A one-dimensional cluster A₂B₂C with contact forces

The real line holds two bosons A of mass 1, two bosons B of mass 3 and one particle C of mass 3. H = Σpᵢ²/2mᵢ + Σgᵢⱼδ(xᵢ − xⱼ) over ten pairs (ħ = 1), where g(AA) = −3, g(AB) = −2, g(AC) = −1, g(BB) = −2 and g(BC) = −2. Is A₂B₂C stable, and where is the bottom E of its spectrum?

Decimal bounds, including those on the margin of stability, are rounded outwards (lower ones down, upper ones up). Percentages come from the printed bounds.

A pair of reduced mass μ has the cusp exp(−κ|x|), with κ = −μg: κ(AA) = 3 × 1/2 = 3/2, κ(AB) = 2 × 3/4 = 3/2, κ(AC) = 1 × 3/4 = 3/4, κ(BB) = 2 × 3/2 = 3 and κ(BC) = 2 × 3/2 = 3. So A₂ is bound at −½ × 3/2 × 3 = −9/4, AB is bound at −½ × 3/2 × 2 = −3/2, AC is bound at −½ × 3/4 × 1 = −3/8, B₂ is bound at −½ × 3 × 2 = −3 and BC is bound at −½ × 3 × 2 = −3.

Hall–Post: the internal kinetic energy is the sum of the pairs' relative ones with weights (mᵢ + mⱼ)/11, and each weight divides that pair's energy. That gives E ≥ −(9/4)/(2/11) − 4 × (3/2)/(4/11) − 2 × (3/8)/(4/11) − 3/(6/11) − 2 × 3/(6/11) = −759/16 = −47.4375.

Barta: E is at least the least Hψ/ψ of any positive ψ. The product ψ of the ten cusps cancels every δ, and decays in each gap at the rate a = Σκ of the pairs spanning it. With vᵢ = −∂ᵢ ln ψ/mᵢ, the 16 orderings up to reflection have
ordering | a | v | Hψ/ψ = −Σ½mv² | probability, rounded to sum to 1
AABBC | 21/4, 15/2, 21/2, 15/2 | −21/4, −9/4, −1, 1, 5/2 | −459/16 | 0.1132
AABCB | 21/4, 15/2, 21/2, 9 | −21/4, −9/4, −1, 1/2, 3 | −507/16 | 0.0944
AACBB | 21/4, 15/2, 12, 9 | −21/4, −9/4, −3/2, 1, 3 | −555/16 | 0.0826
ABABC | 21/4, 45/4, 21/2, 15/2 | −21/4, −2, 3/4, 1, 5/2 | −495/16 | 0.0755
ABACB | 21/4, 45/4, 21/2, 9 | −21/4, −2, 3/4, 1/2, 3 | −543/16 | 0.0629
ABBAC | 21/4, 45/4, 45/4, 15/2 | −21/4, −2, 0, 15/4, 5/2 | −579/16 | 0.0705
ABBCA | 21/4, 45/4, 45/4, 21/4 | −21/4, −2, 0, 2, 21/4 | −633/16 | 0.1007
ABCAB | 21/4, 45/4, 45/4, 9 | −21/4, −2, 0, 9/4, 3 | −573/16 | 0.0587
ABCBA | 21/4, 45/4, 45/4, 21/4 | −21/4, −2, 0, 2, 21/4 | −633/16 | 0.0503
ACABB | 21/4, 45/4, 12, 9 | −21/4, −2, −3/4, 1, 3 | −561/16 | 0.0551
ACBAB | 21/4, 45/4, 45/4, 9 | −21/4, −2, 0, 9/4, 3 | −573/16 | 0.0587
BAABC | 9, 45/4, 21/2, 15/2 | −3, −9/4, 3/4, 1, 5/2 | −435/16 | 0.0440
BAACB | 9, 45/4, 21/2, 9 | −3, −9/4, 3/4, 1/2, 3 | −483/16 | 0.0367
BABAC | 9, 45/4, 45/4, 15/2 | −3, −9/4, 0, 15/4, 5/2 | −519/16 | 0.0411
BACAB | 9, 45/4, 45/4, 9 | −3, −9/4, 0, 9/4, 3 | −513/16 | 0.0171
BBAAC | 9, 12, 45/4, 15/2 | −3, −1, 3/4, 15/4, 5/2 | −507/16 | 0.0385
The least value, in ABBCA and ABCBA, proves E ≥ −633/16 = −39.5625. The probabilities go as 1/Πa, halved for ABCBA and BACAB with no separate mirror image, and averaging with their unrounded values gives E ≤ −33.6407.

The v need not be a gradient. Squaring ∂ᵢ + mᵢvᵢ proves E ≥ −max Σ½mv² whenever the separation speeds of two neighbours, before and after their exchange, add up to at least −2g: 6 for AA, 4 for AB, 2 for AC, 4 for BB and 4 for BC. The optimum rounds to this, with v reversed and negated in mirror images.
ordering | v | Σ½mv²
AABBC | −5.65, −2.65, −0.99, 1.01, 2.75 | 33.81655
AABCB | −5.51, −2.51, −1.02, 0.71, 2.97 | 33.8782
AACBB | −5.33, −2.33, −1.33, 0.94, 2.94 | 33.86305
ABABC | −5.28, −2.13, 0.21, 1.08, 2.75 | 33.85995
ABACB | −5.12, −2.09, 0.42, 0.67, 3 | 33.9209
ABBAC | −5.03, −1.99, 0.01, 3.14, 2.62 | 33.81715
ABBCA | −4.78, −1.98, 0.02, 2.03, 4.55 | 33.838
ABCAB | −4.9, −2.04, 0.01, 1.76, 3.06 | 33.84175
ABCBA | −4.69, −1.99, 0, 1.99, 4.69 | 33.8764
ACABB | −4.93, −2.02, −1.02, 1, 3 | 33.79325
ACBAB | −4.79, −2.04, −0.09, 1.89, 3.09 | 33.8348
BAABC | −3.34, −2.49, 0.51, 1.19, 2.8 | 33.84765
BAACB | −3.26, −2.29, 0.71, 0.7, 3.09 | 33.87265
BABAC | −3.16, −2.2, 0.09, 3.41, 2.66 | 33.838
BACAB | −3.15, −2.01, 0, 2.01, 3.15 | 33.8076
BBAAC | −3.07, −1.07, 0.64, 3.64, 2.73 | 33.86365
In ABBCA, for instance, AB has 2.8 + 1.2 = 4 with BABCA, BB has 2 × 2 = 4, BC has 2.01 + 1.99 = 4 with ABCBA and CA has 2.52 − 0.52 = 2 with ABBAC. Hence E ≥ −33.9209.

For an upper bound, let the rate in a gap depend freely on the two groups that it separates: a = 5.1 for A–AB₂C, 9.1 for B–A₂BC, 7.9 for C–A₂B₂, 7.7 for A₂–B₂C, 11.2 for AB–ABC, 11.2 for AC–AB₂, 12 for B₂–A₂C and 10.9 for BC–A₂B.
ordering | probability, rounded to sum to 1 | v | Σ½mv² | contacts Σga
AABBC | 0.1055 | −5.1, −2.6, −16/15, 1, 79/30 | 29.99 | −15.3 − 15.4 − 21.8 − 15.8 = −68.3
AABCB | 0.0916 | −5.1, −2.6, −16/15, 0.6, 91/30 | 32.43 | −15.3 − 15.4 − 21.8 − 18.2 = −70.7
AACBB | 0.0832 | −5.1, −2.6, −43/30, 29/30, 91/30 | 34.67 | −15.3 − 7.7 − 24 − 18.2 = −65.2
ABABC | 0.0725 | −5.1, −61/30, 0.3, 1, 79/30 | 31.15 | −10.2 − 22.4 − 21.8 − 15.8 = −70.2
ABACB | 0.0630 | −5.1, −61/30, 0.3, 0.6, 91/30 | 33.59 | −10.2 − 22.4 − 10.9 − 18.2 = −61.7
ABBAC | 0.0706 | −5.1, −61/30, 0, 3.3, 79/30 | 35.05 | −10.2 − 22.4 − 22.4 − 7.9 = −62.9
ABBCA | 0.1094 | −5.1, −61/30, 0, 61/30, 5.1 | 38.41 | −10.2 − 22.4 − 22.4 − 5.1 = −60.1
ABCAB | 0.0613 | −5.1, −61/30, 0, 2.1, 91/30 | 35.21 | −10.2 − 22.4 − 11.2 − 18.2 = −62
ABCBA | 0.0547 | −5.1, −61/30, 0, 61/30, 5.1 | 38.41 | −10.2 − 22.4 − 22.4 − 10.2 = −65.2
ACABB | 0.0572 | −5.1, −61/30, −0.8, 29/30, 91/30 | 34.73 | −5.1 − 11.2 − 24 − 18.2 = −58.5
ACBAB | 0.0613 | −5.1, −61/30, 0, 2.1, 91/30 | 35.21 | −5.1 − 22.4 − 22.4 − 18.2 = −68.1
BAABC | 0.0407 | −91/30, −2.1, 0.3, 1, 79/30 | 27.95 | −18.2 − 33.6 − 21.8 − 15.8 = −89.4
BAACB | 0.0353 | −91/30, −2.1, 0.3, 0.6, 91/30 | 30.39 | −18.2 − 33.6 − 10.9 − 18.2 = −80.9
BABAC | 0.0396 | −91/30, −2.1, 0, 3.3, 79/30 | 31.85 | −18.2 − 22.4 − 22.4 − 7.9 = −70.9
BACAB | 0.0172 | −91/30, −2.1, 0, 2.1, 91/30 | 32.01 | −18.2 − 11.2 − 11.2 − 18.2 = −58.8
BBAAC | 0.0369 | −91/30, −29/30, 0.8, 3.3, 79/30 | 31.37 | −18.2 − 24 − 33.6 − 7.9 = −83.7
The unrounded entries give E ≤ −33.7316, and sums of 3, 8 and 24 such functions, with identical particles told apart and then symmetrized, give −33.7612, −33.7763 and −33.7845 (2.1 s).

Against E ≤ −33.7845, relative gaps are 40% for Hall–Post, 17% for Barta and 0.19% for the unrounded v, whose bound is −33.8485 (30 ms). Uncertified, the optimum's multipliers (and the trial state) give probability 0.123 (0.116) to ABBCA, 0.096 (0.101) to AABBC and 0.089 (0.090) to AABCB, the trial state's three likeliest orderings, while ⟨δ⟩ is 2.75 (2.72) for AA, 3.19 (3.18) for AB, 2.86 (2.86) for AC, 4.79 (4.80) for BB and 4.65 (4.65) for BC.

The same bound on the fragments gives thresholds of at least −19.4886 for A + AB₂C, at least −18.7412 for C + A₂B₂, −57/4 for A₂ + B₂C, at least −13.8752 for B + A₂BC, at least −10.0840 for BC + A₂B, at least −8.2660 for AC + AB₂, at least −7.4658 for AB + ABC and at least −6.7277 for B₂ + A₂C. So A₂B₂C is stable, by at least 14.2959, or about 42% of |E|.